Bounds on the lowest ²Σ⁺ and ⁴Σ⁺ levels of LiHeH₂⁴⁺ (line with spacings R, 2R/3 and R, R = 1.25 bohr)

Three electrons move in the continuum around fixed nuclei: Li, He, H(1) and H(2) lie on a line in that order, with spacings R, 2R/3 and R, where R = 1.25. In atomic units Ĥ = h₁ + h₂ + h₃ + 1/r₁₂ + 1/r₁₃ + 1/r₂₃, with h = −∇²/2 − 3/r_Li − 2/r_He − 1/r_H(1) − 1/r_H(2). Energies omit the nuclear repulsion, 2/0.8333 + 1/1.25 + 6/1.25 + 2/2.0833 + 3/2.0833 + 3/3.3333 ≈ 11.300. The point group is C∞v, of whose rotations about the z axis only multiples of 45° are used to sort the states. In each of the sectors ²Σ⁺ (totally symmetric) and ⁴Σ⁺, the levels are E₀ ≤ E₁ ≤ …, with each multiplet counted once. Enclose E₀.

Bounds are rounded outwards (lower ones and ρ down, upper ones up). Percentage gaps come from the printed numbers.

The simplest bound unites the centres. With the hydrogen-like g_A = −∇²/2 − 7/r_A, h = (3/7)g_Li + (2/7)g_He + (1/7)g_H(1) + (1/7)g_H(2), so dropping the repulsion and filling each g's shells gives at least −55.125 for doublets (1s² 2s) and −36.75 for quartets (1s 2s 2p). The states of h below −1.1 are counted by the eigenvalues above 1 of its Birman–Schwinger kernel. Expanding that in 2024 Sturmians, with a bound on the rest, shows that eigenvalue number 32 is at most 0.98, so there are only 31: 11×σ + 6×π + 3×δ + φ. Gaussian orbitals |i⟩ approximate those, and 5×σ + 3×π + δ more allow for correlation. Bounds on their residuals prove h ≥ Σ eᵢ|i⟩⟨i| − 1.1(1 − P), where P projects on all 44. These are the main ones used below, with their radius about the centre of charge, their mean inverse distance from each kind of centre (which shows where they sit) and their e:

orbital | √⟨r²⟩ | ⟨1/r_Li⟩ | ⟨1/r_He⟩ | ⟨1/r_H(1)⟩ | ⟨1/r_H(2)⟩ | e
1σ | 1.14 | 2.70 | 1.04 | 0.57 | 0.33 | −7.039
2σ | 0.891 | 1.13 | 2.03 | 1.22 | 0.49 | −5.611
3σ | 1.60 | 0.62 | 0.95 | 1.27 | 0.92 | −3.519
1π | 1.44 | 0.81 | 0.86 | 0.63 | 0.38 | −3.342
4σ | 2.0 | 0.79 | 0.65 | 0.50 | 0.32 | −2.724
5σ | 2.2 | 0.69 | 0.68 | 0.67 | 0.66 | −2.506
6σ | 2.4 | 0.55 | 0.63 | 0.59 | 0.78 | −2.129
1δ | 2.2 | 0.50 | 0.54 | 0.47 | 0.34 | −2.017
1φ | 3.2 | 0.34 | 0.36 | 0.34 | 0.28 | −1.315

Without repulsion a configuration has its bare energy, the sum of its e. Bazley's projection restores part of the repulsion: by Cauchy–Schwarz, 1/r₁₂ is at least the operator that is (Q r₁₂ Q)⁻¹ on a set Q of orbital pairs and 0 elsewhere. One use of it is to split Ĥ into pairs, as half the sum of hᵢ + hⱼ + 2/rᵢⱼ. Each term is then above −11.249 (³Σ⁺) as a triplet and −11.682 (¹Σ⁺) as a singlet. That gives (3/4)(−11.249 − 11.682) ≥ −17.199 for doublets, which have on average 3/2 pairs of each kind, and (3/2)(−11.249) ≥ −16.874 for quartets, whose three pairs are all triplets. With the three projected repulsions kept together, a state with an electron outside P is only known to lie above the other two electrons' bound plus that electron's −1.1. That is a ceiling on the bounds, at −12.727 − 1.1 = −13.827 for doublets and −11.933 − 1.1 = −13.033 for quartets. With all pairs in Q, the sectors with the lowest bounds are:

sector | lowest configuration | bare | configurations | E₀ ≥
²Σ⁺ | (1σ)² 2σ | −7.039 − 7.039 − 5.611 = −19.689 | 3328 | −16.679
²Π | (1σ)² 1π | −7.039 − 7.039 − 3.342 = −17.420 | 4741 | −14.715
²Δ | (1σ)² 1δ | −7.039 − 7.039 − 2.017 = −16.095 | 3508 | −13.853
²Φ | (1σ)² 1φ | −7.039 − 7.039 − 1.315 = −15.393 | 2349 | ceiling
⁴Σ⁺ | 1σ 2σ 3σ | −7.039 − 5.611 − 3.519 = −16.169 | 1412 | −14.315
⁴Π | 1σ 2σ 1π | −7.039 − 5.611 − 3.342 = −15.992 | 2245 | −13.936
⁴Δ | 1σ 2σ 1δ | −7.039 − 5.611 − 2.017 = −14.667 | 1628 | −13.053
⁴Φ | 1σ 2σ 1φ | −7.039 − 5.611 − 1.315 = −13.965 | 1085 | ceiling
⁴Σ⁻ | 1σ (1π)² | −7.039 − 3.342 − 3.342 = −13.723 | 1076 | ceiling

The next bare energies in ²Σ⁺ are 1σ (2σ)² at −18.261, (1σ)² 3σ at −17.597 and (1σ)² 4σ at −16.802. The next bare energies in ⁴Σ⁺ are 1σ 2σ 4σ at −15.374, 1σ 2σ 5σ at −15.156 and 1σ 2σ 6σ at −14.779. With Q limited to pairs of the lowest orbitals (170 s in all), the ceiling and the first two levels' bounds are:

orbitals | ²Σ⁺ ceiling | E₀ ≥ | E₁ ≥ | ⁴Σ⁺ ceiling | E₀ ≥ | E₁ ≥
2 | −13.955 | −16.959 | −16.375 | −13.092 | −15.512 | −14.717
3 | −13.950 | −16.916 | −15.809 | −13.071 | −14.696 | −14.478
5 | −13.944 | −16.910 | −15.806 | −13.071 | −14.696 | −14.478
7 | −13.920 | −16.869 | −15.751 | −13.061 | −14.398 | −14.091
12 | −13.913 | −16.846 | −15.729 | −13.056 | −14.384 | −13.678
18 | −13.906 | −16.835 | −15.720 | −13.055 | −14.375 | −13.627
31 | −13.901 | −16.822 | −15.701 | −13.052 | −14.364 | −13.620
37 | −13.872 | −16.776 | −15.671 | −13.049 | −14.353 | −13.602
44 | −13.827 | −16.679 | −15.575 | −13.033 | −14.315 | −13.574

For a normalized ψ of K symmetrized correlated Gaussians, λ = ⟨Ĥ⟩ is an upper bound and r = (Ĥ − λ)ψ is the residual. If λ < ρ ≤ E₁, then (Ĥ − E₀)(Ĥ − ρ) ≥ 0, which gives Temple's E₀ ≥ λ − ‖r‖²/(ρ − λ). Even with half its kinetic energy, h is certified to stay above −13.1. So with T the electrons' kinetic energy and any s > 0, Ĥ + c ≥ (T + s)/2 for c = 39.3 + s/2. Dividing the product by Ĥ + c discounts the residual's short wavelengths, and gives the weighted bound E₀ ≥ λ − μ(ρ + c)/(ρ − λ) for a certified μ ≥ 2⟨r|(T + s)⁻¹|r⟩. Both norms are rounded up far enough to cover the rounding of λ.

²Σ⁺ has ρ = −15.575, s = 10 and c = 44.3:

K | λ | ‖r‖² | μ | Temple's bound | weighted bound | seconds
4 | −15.763 | 37.1 | 0.751 | −213.2 | −130.511 | 0.1
8 | −16.272 | 31.1 | 0.310 | −60.9 | −29.048 | 0.3
16 | −16.440 | 21.3 | 0.134 | −41.1 | −20.890 | 0.8
32 | −16.500 | 15.3 | 0.0433 | −33.1 | −17.845 | 2.6
64 | −16.518 | 7.29 | 0.0130 | −24.25 | −16.914 | 8.5
128 | −16.523 | 4.17 | 0.00356 | −20.93 | −16.631 | 32
256 | −16.5246 | 2.02 | 0.000748 | −18.66 | −16.5473 | 130

In the last row ρ − λ = 0.9496, so the weighted bound subtracts 0.000748·28.725/0.9496 ≤ 0.0227.

⁴Σ⁺ has ρ = −13.574, s = 10 and c = 44.3:

K | λ | ‖r‖² | μ | Temple's bound | weighted bound | seconds
4 | −14.009 | 24.0 | 0.256 | −69.2 | −32.092 | 0.1
8 | −14.141 | 19.3 | 0.155 | −48.2 | −22.541 | 0.3
16 | −14.221 | 13.9 | 0.0847 | −35.8 | −18.244 | 0.7
32 | −14.259 | 10.3 | 0.0354 | −29.3 | −15.847 | 2.4
64 | −14.274 | 5.45 | 0.0104 | −22.06 | −14.731 | 7.1
128 | −14.278 | 3.13 | 0.00291 | −18.73 | −14.406 | 24
256 | −14.2796 | 1.76 | 0.000639 | −16.78 | −14.3075 | 110

In the last row ρ − λ = 0.7056, so the weighted bound subtracts 0.000639·30.726/0.7056 ≤ 0.0279.

Here are the lower bounds together. In brackets is each one's gap to the best upper bound, relative to the ionization energy (the ion's ground energy, from a separate trial function, less this level's upper bound: −12.647 + 16.524 = 3.877 for ²Σ⁺) and the mean electron repulsion (1.763 for ⁴Σ⁺).

method | ²Σ⁺ | ⁴Σ⁺
united centres | −55.125 (996%) | −36.75 (1275%)
bare | −19.689 (82%) | −16.169 (107%)
pairs | −17.199 (17%) | −16.874 (147%)
Bazley, 44 orbitals | −16.679 (4.0%) | −14.315 (2.0%)
Temple | −18.66 (55%) | −16.78 (142%)
weighted | −16.5473 (0.59%) | −14.3075 (1.6%)
E₀ ∈ | [−16.5473, −16.5246] | [−14.3075, −14.2796]

⁴Σ⁺ − ²Σ⁺ is in [2.2171, 2.2677], and the first row whose bound on ⁴Σ⁺ proves that order is "bare". Adding 11.3 for the centres puts ²Σ⁺ above −5.248, at least 3.974 above separated ground-state Li⁺ + He⁺ + H⁺ + H⁺ (at most −(3 − 5/16)² − 2 ≤ −9.222, by a screened 1s² trial function). Adding 11.3 for the centres puts ⁴Σ⁺ above −3.008, at least 3.992 above separated ground-state Li²⁺ + He⁺ + H + H⁺ (−9/2 − 2 − 1/2 = −7). The lowest doublet is ²Σ⁺, as the same methods give ²Π ≥ −14.715, ²Δ ≥ −13.853 and at least −13.827 in every other sector. The lowest quartet is ⁴Σ⁺, as the same methods give ⁴Π ≥ −13.936, ⁴Δ ≥ −13.053 and at least −13.033 in every other sector. The last trial functions have these means, which are not bounds (Σ runs over the electrons or their pairs, and equivalent centres are averaged):

state | kinetic energy | r₁₂ | Σ1/rᵢⱼ | Σ1/r_Li | Σ1/r_He | Σ1/r_H(1) | Σ1/r_H(2)
²Σ⁺ | 9.564 | 1.40 | 2.906 | 5.782 | 3.947 | 2.539 | 1.217
⁴Σ⁺ | 9.115 | 2.08 | 1.763 | 4.270 | 3.788 | 2.835 | 1.936